Classical spins with Kitaev, off-diagonal and single-ion terms on the kagome lattice, with J₁, K₁, Γ₁ and A

The infinite kagome lattice consists of the integer points (x, y) with x and y not both even, with metric R² = x² + xy + y². Each site has a classical unit vector S in three dimensions, and each pair of class 1 has the energy J₁ S·S′ + K₁ S_γS′_γ − Γ₁ n_αn_β(S_αS′_β + S_βS′_α). For the separation (x, y) from S to S′, n is the shortest integer vector along (x + y, −x, −y), γ is the axis on which n vanishes, and α, β are the axes on which n is not zero. Each site adds A(S_x + S_y + S_z)².

class | R² | example | pairs per site
1 | 1 | (1,0) to (0,1) | 2

Bound the ground-state energy per site, E₀, for (J₁, K₁, Γ₁, A) = (−4, 6, 6, −3), (−2, −4, 4, −3), (1, 3, 3, −1) and (−1, 2, 2, −1).

Decimal bounds are rounded outwards (lower ones down, upper ones up). Gaps come from the printed bounds.

The Luttinger–Tisza method relaxes |S| = 1 on every site to ⟨|S|²⟩ = 1 on average. The energy is then a quadratic form in Fourier modes, so E₀ ≥ min λ(k), where λ is the lowest eigenvalue of Λ = ½ Σ M e^(ik·r), summed over the separations r from one sublattice to another, with M the matrix of a bond S·MS′ (and twice the single-ion matrix at r = 0). Here k·r = ux + vy, and the sublattices are those of (0,1), (1,0) and (1,1). The nonzero upper entries are
Λ(1x,1x) = Λ(1x,1y) = Λ(1x,1z) = Λ(1y,1y) = Λ(1y,1z) = Λ(1z,1z) = Λ(2x,2x) = Λ(2x,2y) = Λ(2x,2z) = Λ(2y,2y) = Λ(2y,2z) = Λ(2z,2z) = Λ(3x,3x) = Λ(3x,3y) = Λ(3x,3z) = Λ(3y,3y) = Λ(3y,3z) = Λ(3z,3z) = A
Λ(1x,2x) = J₁ cos(u−v) + K₁ cos(u−v)
Λ(1x,3x) = Λ(1y,3y) = J₁ cos u
Λ(1x,3y) = Λ(1y,3x) = Γ₁ cos u
Λ(1y,2y) = Λ(1z,2z) = J₁ cos(u−v)
Λ(1y,2z) = Λ(1z,2y) = Γ₁ cos(u−v)
Λ(1z,3z) = J₁ cos u + K₁ cos u
Λ(2x,3x) = Λ(2z,3z) = J₁ cos v
Λ(2x,3z) = Λ(2z,3x) = Γ₁ cos v
Λ(2y,3y) = J₁ cos v + K₁ cos v

Symmetric points of the zone, with some exact eigenvalues, are:
k₁ = (0°, 0°): −J₁ − K₁ − Γ₁, and eight more
k₂ = (90°, 0°): J₁ − Γ₁, 0 (×2), Γ₁ − J₁, 3A, and four more
k₃ = (−60°, 60°): (J₁ + K₁ + Γ₁)/2, and eight more

For (−4, 6, 6, −3), the largest singular value of M is 10 in class 1, and the single-ion term is at least −9, so term by term E₀ ≥ −2·10 − 9 = −29.
In floating point, λ = −11, −11, −11 at the symmetric points. The least found is −11, at every k sampled. A grid of N steps along each reciprocal period misses at most B(2π/N)²/8, where B sums bounds on Λ's second derivatives in those phases. With B = 10, the grids N = 8, 64, 256 (refined only where needed, in interval arithmetic) each have the least λ = −11, and so prove E₀ ≥ −11.78, −11.013, −11.0008, in 7 s.
Noncoplanar spins with periods (2,0), (0,2), pointing along [−971,−1616,666] at (1,0); [−310,−1947,335] at (0,1); [1091,627,1554] at (1,1), have energies per site, coupling by coupling, of (−1.06334, −0.19184, −4.94074, −4.52439) and E ≤ −10.7203. So −11.0008 ≤ E₀ ≤ −10.7203. Relative to the size of the upper bound, the gaps were 171% (terms) and 2.6% (Luttinger–Tisza).

For (−2, −4, 4, −3), the largest singular value of M is 6 in class 1, and the single-ion term is at least −9, so term by term E₀ ≥ −2·6 − 9 = −21.
Here λ = −12, −11.4244, −10.3784 at the symmetric points. The least found is −12, at k₁. With B = 6, the grids N = 8, 64, 8192 each have the least λ = −12, and so prove E₀ ≥ −12.47, −12.0073, −12.0001.
Noncoplanar spins with periods (2,0), (0,2), pointing along [−93,−93,−22] at (1,0); [−66,320,1973] at (0,1); [320,−66,1973] at (1,1), have energies (−0.6134, −2.7182, −3.7392, −4.9131) and E ≤ −11.9839. So −12.0001 ≤ E₀ ≤ −11.9839. The gaps were 75% (terms) and 0.14% (Luttinger–Tisza).

For (1, 3, 3, −1), the largest singular value of M is 4 in class 1, and the single-ion term is at least −3, so term by term E₀ ≥ −2·4 − 3 = −11.
Here λ = −7, −7, −7 at the symmetric points. The least found is −7, at every k sampled. With B = 4, the grids N = 8, 64, 256 each have the least λ = −7, and so prove E₀ ≥ −7.31, −7.0049, −7.0004, in 8 s.
Coplanar spins with periods (2,0), (0,2), pointing along [1,−1,0] at (1,0); [−1,0,1] at (0,1); [0,1,−1] at (1,1), have energies (−1, −3, −3, 0) and E = −7. So −7.0004 ≤ E₀ ≤ −7. The gaps were 57% (terms) and 0.0057% (Luttinger–Tisza, all from the grid and rounding).

For (−1, 2, 2, −1), the largest singular value of M is 3 in class 1, and the single-ion term is at least −3, so term by term E₀ ≥ −2·3 − 3 = −9.
Here λ = −4, −4, −4 at the symmetric points. The least found is −4, at every k sampled. With B = 3, the grids N = 8, 64, 256 each have the least λ = −4, and so prove E₀ ≥ −4.24, −4.0037, −4.0003, in 7 s.
Collinear spins with periods (2,0), (0,2), pointing along [1,1,1] at (1,0); [−1,−1,−1] at (0,1), (1,1), have energies (2/3, −4/9, −8/9, −3) and E = −11/3. So −4.0003 ≤ E₀ ≤ −11/3. The gaps were 145% (terms) and 9.1% (Luttinger–Tisza).